Certified correlations of the spin-(½, 1, ½) XXZ double comb

Each cell n ∈ ℤ has spins aₙ, bₙ and cₙ of lengths ½, 1 and ½ (ħ = 1), and

H = Σₙ [bˣₙbˣₙ₊₁ + bʸₙbʸₙ₊₁ + 0.5 (bᶻₙbᶻₙ₊₁ + aᶻₙbᶻₙ + bᶻₙcᶻₙ) + aˣₙbˣₙ + aʸₙbʸₙ + bˣₙcˣₙ + bʸₙcʸₙ].

Bound the mean of O = bᶻₙbᶻₙ₊₁, averaged over n, in every ground state, and then other correlations.

Bounds, including those on probabilities, are rounded outwards (lower ones down, upper ones up). Widths and probabilities come from the printed bounds.

The spectrum of O runs from −1 to 1. A matrix-product state of bond dimension χ = 48 has energy at most U = −2.3461 per cell. A ground state of H is a trial state for H + tΣₙO, so if that operator's energy is at least L(t), then t⟨O⟩ ≥ L(t) − U.

For t = 2, that operator is the sum of the translates of

K = bˣ₁bˣ₂ + bʸ₁bʸ₂ + 2.5 bᶻ₁bᶻ₂ + 0.75 (aˣ₁bˣ₁ + aʸ₁bʸ₁) + 0.25 (aˣ₂bˣ₂ + aʸ₂bʸ₂) + bˣ₁cˣ₁ + bʸ₁cʸ₁ + 0.5 aᶻ₁bᶻ₁ + 0.5 bᶻ₁cᶻ₁.

The sectors of K begin at −3.6933 for total Sᶻ = ±½, −3.648 for ±3/2, −0.931 for ±5/2 and 3 for ±7/2. So ⟨O⟩ ≥ (−3.694 + 2.3461)/2 ≥ −0.674.

For t = −1, take

K = bˣ₁bˣ₂ + bʸ₁bʸ₂ − 0.5 bᶻ₁bᶻ₂ + 0.85 (aˣ₁bˣ₁ + aʸ₁bʸ₁) + 0.15 (aˣ₂bˣ₂ + aʸ₂bʸ₂) + bˣ₁cˣ₁ + bʸ₁cʸ₁ + 0.1 aᶻ₁bᶻ₁ + 0.4 aᶻ₂bᶻ₂ + 0.5 bᶻ₁cᶻ₁.

The sectors of K begin at −2.4191 for total Sᶻ = ±½, −2.072 for ±3/2, −1.323 for ±5/2 and 0 for ±7/2. So ⟨O⟩ ≤ (−2.420 + 2.3461)/(−1) ≤ 0.074.

Averaged over translations, any state's density matrix on the consecutive sites b₁, c₁, a₂, b₂, c₂, a₃, b₃ (written b₁…b₃) has equal marginals on its first and last four spins. Minimizing the energy over all such matrices, at round values of t picked with hindsight from the optimization below, gives:

t | L(t) | ⟨O⟩
−5 | −5.114 | ≤ 0.554
−2 | −2.450 | ≤ 0.052
−1 | −2.354 | ≤ 0.008
0.5 | −2.532 | ≥ −0.372
1 | −2.694 | ≥ −0.348
2 | −3.350 | ≥ −0.502

With t optimized for each side, and shown rounded, the interval closes as follows. A longer cluster gave a lower L(0) and is left out. Each row rests on separate certificates, which are not printed. Widths are fractions of the operator's spectral range.

best cluster tried of each length, by L(0) | L(0) | best t (lower, upper) | ⟨O⟩ | width | time
b₁…b₂ | −2.910 | 2.903, −1.6448 | −0.791 to 0.081 | 44% | 0.1 s
a₁…b₂ | −2.634 | 1.59, −1.405 | −0.657 to 0.032 | 34% | 0.2 s
a₁…c₂ | −2.610 | 1.586, −1.351 | −0.657 to 0.029 | 34% | 0.2 s
b₁…b₃ | −2.452 | 0.783, −1.42 | −0.337 to −0.009 | 16% | 0.7 s

Without any U, b₁…b₃ allows −1 to 1; with U = −1.99999 (χ = 1), −0.648 to 0.207; with U = −2.307 (χ = 2), −0.384 to 0.018.

The same method bounds other means. The last two columns, from the density matrix that gives L(0) and from the trial state, are uncertified.

operator | spectral range | proved on b₁…b₃ | width | at L(0) | trial state
bˣₙbˣₙ₊₁ + bʸₙbʸₙ₊₁ | 2.828 | −1.153 to −0.763 | 14% | −1.042 | −0.963
bᶻₙbᶻₙ₊₁ | 2 | −0.337 to −0.009 | 16% | −0.129 | −0.142
aˣₙbˣₙ + aʸₙbʸₙ | 1.414 | −0.680 to −0.454 | 16% | −0.606 | −0.591
aᶻₙbᶻₙ | 1 | −0.257 to −0.007 | 25% | −0.133 | −0.130
(bᶻₙ)² | 1 | 0.388 to 0.656 | 27% | 0.518 | 0.531
cᶻₙaᶻₙ₊₁ | 0.5 | −0.131 to 0.082 | 43% | −0.029 | −0.014
cˣₙaˣₙ₊₁ + cʸₙaʸₙ₊₁ | 1 | −0.362 to −0.121 | 24% | −0.252 | −0.232
aᶻₙcᶻₙ | 0.5 | −0.119 to 0.095 | 43% | −0.023 | −0.002
aˣₙcˣₙ + aʸₙcʸₙ | 1 | 0.146 to 0.368 | 22% | 0.270 | 0.252

These averages over n have consequences. The spin bₙ has z component 0 with mean probability 34.4 to 61.2%. The signs of ⟨cᶻₙaᶻₙ₊₁⟩ and ⟨aᶻₙcᶻₙ⟩ stay open.